An off-centre donor in a parabolic well

The confinement has ω_z = 1. In effective atomic units and without spin, H = ½p² + ½(z − 1)² − 1/r. Enclose E, the lowest level with L_z = m = 0, in the 3D continuum.

Bounds, including intermediate ones, are rounded outwards (lower ones down, upper ones up). Gaps and percentages come from the printed numbers.

Expanded, H = H₀ − 1/r with H₀ = ½p² + ½z² − z + 0.5. Its spectrum in the sector starts at E₀ = 0.5·1 = 0.5.

Dropping the harmonic terms leaves the Coulomb level n = 1, so E ≥ −1/2. Giving 0.43p² to the attraction puts its level n = 1 at −0.5/0.86. Then H₀ − 0.43p² starts at 0.5·√0.14 ≥ 0.1870. Together, E ≥ −0.3944. From above, the trial function e^(−λr) with nℓ = 1s has ⟨H⟩ = 0.5λ² − λ + 0.5 + 0.5/λ², and λ = 1.4 gives E ≤ 0.3352.

To prove E ≥ ε, show that H − ε has no negative eigenvalue. For a share t of the kinetic energy, write H − ε = [t(p² + λ²)/2 − 1/r] + W. The bracket is diagonal in the Sturmians, which are Coulomb functions with the common exponent λ and ⟨1/r⟩ = 1. Its entries are tλn − 1, with n = radial nodes + ℓ + 1, so only the first few are negative. If W ≥ 0, then W ≥ WP(PWP)⁻¹PW for any projector P (Aronszajn), and with P on a few Sturmians that leaves a finite matrix. For one function φ, with w = ⟨s, Wφ⟩ on each Sturmian s, the determinant changes sign, so that one negative eigenvalue is lifted, if ⟨φ, Wφ⟩ + Σw²/(tλn − 1) < 0. Sturmians left out of a table have w = 0.

Take t = 0.37, λ = 1.8 and ε = −0.21. Then H₀ − 0.185p² starts at 0.5·√0.63 ≥ 0.39686. That is at least ε + tλ²/2 = 0.3894, so W ≥ 0. For the single Sturmian φ with nℓ = 1s,
  Wφ = [1.134/r − 0.91 + ½z² − z]φ.
The table has each operator's element between s and φ at λ = 1. By scaling, w is their sum with the weights −0.91/1.8 ≈ −0.50556, 0.5/1.8³ ≈ 0.085734 and −1/1.8² ≈ −0.30864, plus 1.134 for s = φ.
s (nℓ) | overlap | z² | z | w | tλn − 1 | w²/(tλn − 1)
1s | 1 | 1 | 0 | 0.7142 | −0.334 | −1.527
2s | −√2/2 | −3√2/2 | 0 | 0.1756 | 0.332 | 0.09288
2p | 0 | 0 | √2 | −0.4365 | 0.332 | 0.5739
3s | 0 | √3 | 0 | 0.1485 | 0.998 | 0.02210
3p | 0 | 0 | −√2/2 | 0.2182 | 0.998 | 0.04771
3d | 0 | √6 | 0 | 0.2100 | 0.998 | 0.04419
4s | 0 | −1/2 | 0 | −0.04287 | 1.664 | 0.0011
4d | 0 | −1 | 0 | −0.08573 | 1.664 | 0.0044
The last column and ⟨φ, Wφ⟩ = 0.7142 add up to −0.027 < 0. That lifts the bracket's only negative entry, so E ≥ −0.21.

A mixture φ = Σ c·s does better, at t = 0.63, λ = 1.1 and ε = −0.093. Then H₀ − 0.315p² starts at 0.5·√0.37 ≥ 0.30413. That covers ε + tλ²/2 = 0.28815. With ⟨X⟩ for ⟨s, Xφ⟩ at λ = 1.1,
  w = ⟨s, Wφ⟩ = 0.407·n·c − 0.012⟨1⟩ + 0.5⟨z²⟩ − ⟨z⟩.
s (nℓ) | c | ⟨1⟩ | ⟨z²⟩ | ⟨z⟩ | w | tλn − 1 | w²/(tλn − 1)
1s | 20 | 16.253 | 10.245 | 4.0907 | 8.977 | −0.307 | −262.5
2s | 3 | −7.402 | −16.10 | −6.612 | 1.093 | 0.386 | 3.095
2p | 4 | 6.3636 | 16.905 | 15.937 | −4.305 | 0.386 | 48.01
3s | 0 | −3.3402 | 3.9423 | 2.0244 | −0.01317 | 1.079 | 1.6e-4
3p | 1 | −0.90909 | −13.524 | −1.7704 | −3.760 | 1.079 | 13.10
3d | 0 | 0 | 17.287 | 7.1572 | 1.486 | 1.079 | 2.047
4s | 0 | 0 | 6.831 | 2.338 | 1.078 | 1.772 | 0.66
4p | 0 | −1.4374 | −6.4148 | −3.9202 | 0.7300 | 1.772 | 0.30
4d | 0 | 0 | 4.0991 | 1.1688 | 0.8808 | 1.772 | 0.44
4f | 0 | 0 | 8.553 | 0 | 4.277 | 1.772 | 10.32
5s | 0 | 0 | −3.5638 | −1.3067 | −0.4752 | 2.465 | 0.092
5p | 0 | 0 | 12.096 | 0 | 6.048 | 2.465 | 14.84
5d | 0 | 0 | −5.9634 | −2.1866 | −0.7951 | 2.465 | 0.26
5f | 0 | 0 | 6.048 | 0 | 3.024 | 2.465 | 3.710
6p | 0 | 0 | −4.000 | 0 | −2.000 | 3.158 | 1.3
6f | 0 | 0 | −4.277 | 0 | −2.139 | 3.158 | 1.4
Here Σ cw = 161.8 and the last column sums to −162.9. Their total is negative, so E ≥ −0.093.

Now P takes all Sturmians with n ≤ N. The upper bound is Rayleigh–Ritz's in the same shells, with its own λ, and both are checked in interval arithmetic.
N | functions | λ | t | lower | upper | gap/binding | seconds, given λ
1 | 1 | 1.8 | 0.37 | −0.21 | 0.34 | 1.0 | 0.02
2 | 3 | 1.6 | 0.38 | −0.094 | 0.007 | 0.18 | 0.03
3 | 6 | 2.2 | 0.216 | −0.084 | −0.011 | 0.13 | 0.02
5 | 15 | 1.5 | 0.39 | −0.0564 | −0.0438 | 0.023 | 0.02
7 | 28 | 2.5 | 0.16 | −0.0519 | −0.0484 | 0.0064 | 0.02
10 | 55 | 2 | 0.24 | −0.04986 | −0.049495 | 6.6e-4 | 0.02
14 | 105 | 2.5 | 0.16 | −0.049592 | −0.0495704 | 3.9e-5 | 0.04
20 | 210 | 2.5 | 0.16 | −0.04957588 | −0.04957543 | 8.2e-7 | 0.09
The binding energy obeys 0.54957543 ≤ E₀ − E ≤ 0.54957588, and relative gaps use its lower end. The earlier lower bounds fall short of the best upper one by 82% (free atom), 63% (shared kinetic energy), 29% (one-function projection) and 7.9% (mixture). For a host like CdTe (mass 0.1, permittivity 10) the energy unit is 27.2 meV, so this level lies about 14.9 meV below E₀.

Perturbation theory from −1/2 adds 1 at first order, and −43/48 (ℓ = 0), −2.25 (ℓ = 1) and −5/6 (ℓ = 2) at second order. Its total, −3.48, is below the best lower bound by 624% of the binding energy.

Keeping only the lowest angular momenta, at N = 14 and the same λ, with t searched afresh:
max ℓ | its weight in ψ at N = 20 (uncertified) | lower | upper
0 | 0.7886 | −0.29 | 0.31
1 | 0.1852 | −0.081 | −0.016
2 | 0.0077 | −0.077 | −0.018
3 | 0.0162 | −0.0585 | −0.0436
4 | 4.0e-4 | −0.0542 | −0.0450

The best Ritz function's moments (uncertified), with the first trial's in brackets, are ⟨1/r⟩ ≈ 0.928 (1.40), ⟨x² + y²⟩ ≈ 2.16 (1.02), ⟨z²⟩ ≈ 0.927 (0.510) and ⟨z⟩ ≈ 0.675 (0).

Varying a factor on the confining frequencies:
factor | E₀ | binding at least | at most
0.3 | 0.15 | 0.57687 | 0.57688
0.7 | 0.35 | 0.57187 | 0.57188
1 | 0.5 | 0.54957 | 0.54958
1.4 | 0.7 | 0.52134 | 0.52135

The sector's lowest level of H + gz is concave in g, and its slope is the mean ⟨z⟩. So the chords between lower bounds at ±g and E ≤ −0.04957543 enclose that mean.
g | lower at g | lower at −g | mean ≥ | ≤
0.3 | 0.11363774 | −0.29849995 | 0.54 | 0.83
0.03 | −0.02974434 | −0.07026351 | 0.661 | 0.690
0.003 | −0.04755457 | −0.05160576 | 0.6736 | 0.6768